Anharmonic zero-point energy of ClSeBr

In dimensionless normal coordinates q ∈ ℝ³, without rotational and Coriolis terms, model ClSeBr by H = Σωᵢ(pᵢ² + qᵢ²)/2 + V₃ + V₄ + 0.003Σqᵢ⁶, with pᵢ = −i∂ᵢ. In cm⁻¹, ω₁ = 398 (Se–Cl stretch), ω₂ = 290 (Se–Br stretch) and ω₃ = 128 (bend), and

V₃ = −18q₁³ + 5.8q₁²q₂ − 5.4q₁q₂q₃ + 4.6q₁q₃² − 11q₂³ − 2.8q₂²q₃ − 2.1q₃³,
V₄ = 1.1q₁⁴ − 0.085q₁²q₂² − 1.3q₁²q₃² + 0.55q₂⁴ − 0.3q₂²q₃² + 0.14q₃⁴.

These are the leading terms, rounded, of a fit to B3LYP/def2-TZVPP gradients, and the sextic wall is added by hand. Bound the lowest eigenvalue E. All claims are about this model, not about experiment.

Bounds, including any figure marked "at least", are rounded outwards (lower ones down, upper ones up), and the threshold for t is rounded up. Widths and percentages come from the printed numbers.

The wall is needed. Without it, the potential along q = t(1, 0, 1) is 263t² − 15.5t³ − 0.06t⁴, negative beyond t = 16.0, so a wave packet moved out there has arbitrarily low energy.

The harmonic ground state has energy 408, plus ¾(1.1 + 0.55 + 0.14) + ¼(−0.085 − 1.3 − 0.3) = 0.92125 from V₄ and 0.016875 from the wall. So E ≤ 408.938125. At second order, V₃'s mean slopes lower this by 24.7²/796 + 13.6²/580 + 4.55²/256 = 1.166, and its three-quantum states by 0.340 (0.204 from q₁³). The result, 407.432, is no bound.

For polynomials Wᵢ(q), ‖(∂ᵢ + Wᵢ)ψ‖² ≥ 0 says that pᵢ² ≥ ∂ᵢWᵢ − Wᵢ². So E ≥ L if the potential plus Σωᵢ(∂ᵢWᵢ − Wᵢ²)/2 − L is a sum of squares. A semidefinite program finds W and a Gram matrix of size 20, which are then made exact and checked. The slack is the distance from L to the best upper bound, 407.4476, relative to the 1.49 by which the harmonic state lies above that.

terms in Wᵢ | coefficients | L | slack | time
linear | 12 | 322.6 | 5690% | 100 ms
linear, and qᵢ², qᵢ³ | 18 | 399.8 | 513% | 90 ms
any quadratic (without qᵢ³) | 30 | 402.1 | 359% | 100 ms
cubic in qᵢ and one other mode | 48 | 405.5 | 131% | 200 ms
any cubic | 60 | 407.388 | 4.0% | 200 ms

Ritz's method gives E ≤ 407.780 with up to 2 quanta (10 states), 407.4482 with up to 4 quanta (35 states) and 407.4476 with up to 6 quanta (84 states). Up to 14 quanta change none of these digits.

The last certificate's largest terms are

W₁ ≈ q₁ − 0.045q₁² − 0.0428 + 0.0087q₁q₂ + 0.0068q₃²
W₂ ≈ 0.9998q₂ − 0.0378q₂² − 0.0318 + 0.0081q₁² − 0.007q₂q₃
W₃ ≈ q₃ − 0.0253 − 0.0163q₃² + 0.0146q₁q₃ − 0.007q₁q₂

To first order, −18q₁³ calls for 3·(−18)/1194 = −0.045 as the coefficient of q₁² in W₁; the optimum has −0.045. The dual program is a relaxation: it minimizes the energy over moments of q that obey just these inequalities. The next table gives the fall in L when one Wᵢ alone is kept linear, and uncertified moments for linear W / cubic W / the best Ritz state.

mode | loss | ⟨q⟩ | ⟨q²⟩ | ⟨q⁴⟩
1 (398) | 36 | 0.028 / 0.062 / 0.062 | 0.657 / 0.507 / 0.506 | 52.61 / 0.66 / 0.78
2 (290) | 23 | 0.017 / 0.047 / 0.047 | 0.618 / 0.504 / 0.504 | 31.46 / 0.72 / 0.77
3 (128) | 2.9 | 0.014 / 0.036 / 0.036 | 0.625 / 0.503 / 0.503 | 39.58 / 0.76 / 0.76

Of the first row's slack, the second row (one-mode terms) removes 91%, and the fourth (those and pairs of modes) 98%. For this model of ClSeBr, 407.388 ≤ E ≤ 407.4476, a width of 0.015% of E. The harmonic value 408 is too high by at least 0.55, and the second-order one is not excluded. With the wall raised from 0.003, the same methods give [407.437, 407.483] (width 0.046) at 0.009 and [407.520, 407.606] (width 0.086) at 0.03.

Gaps and ratios use the printed bounds unless stated. Intermediate decimals and uncertified values are each rounded from full precision. The final lower bound is the row 'any cubic', and needs its whole certificate, not just the terms printed.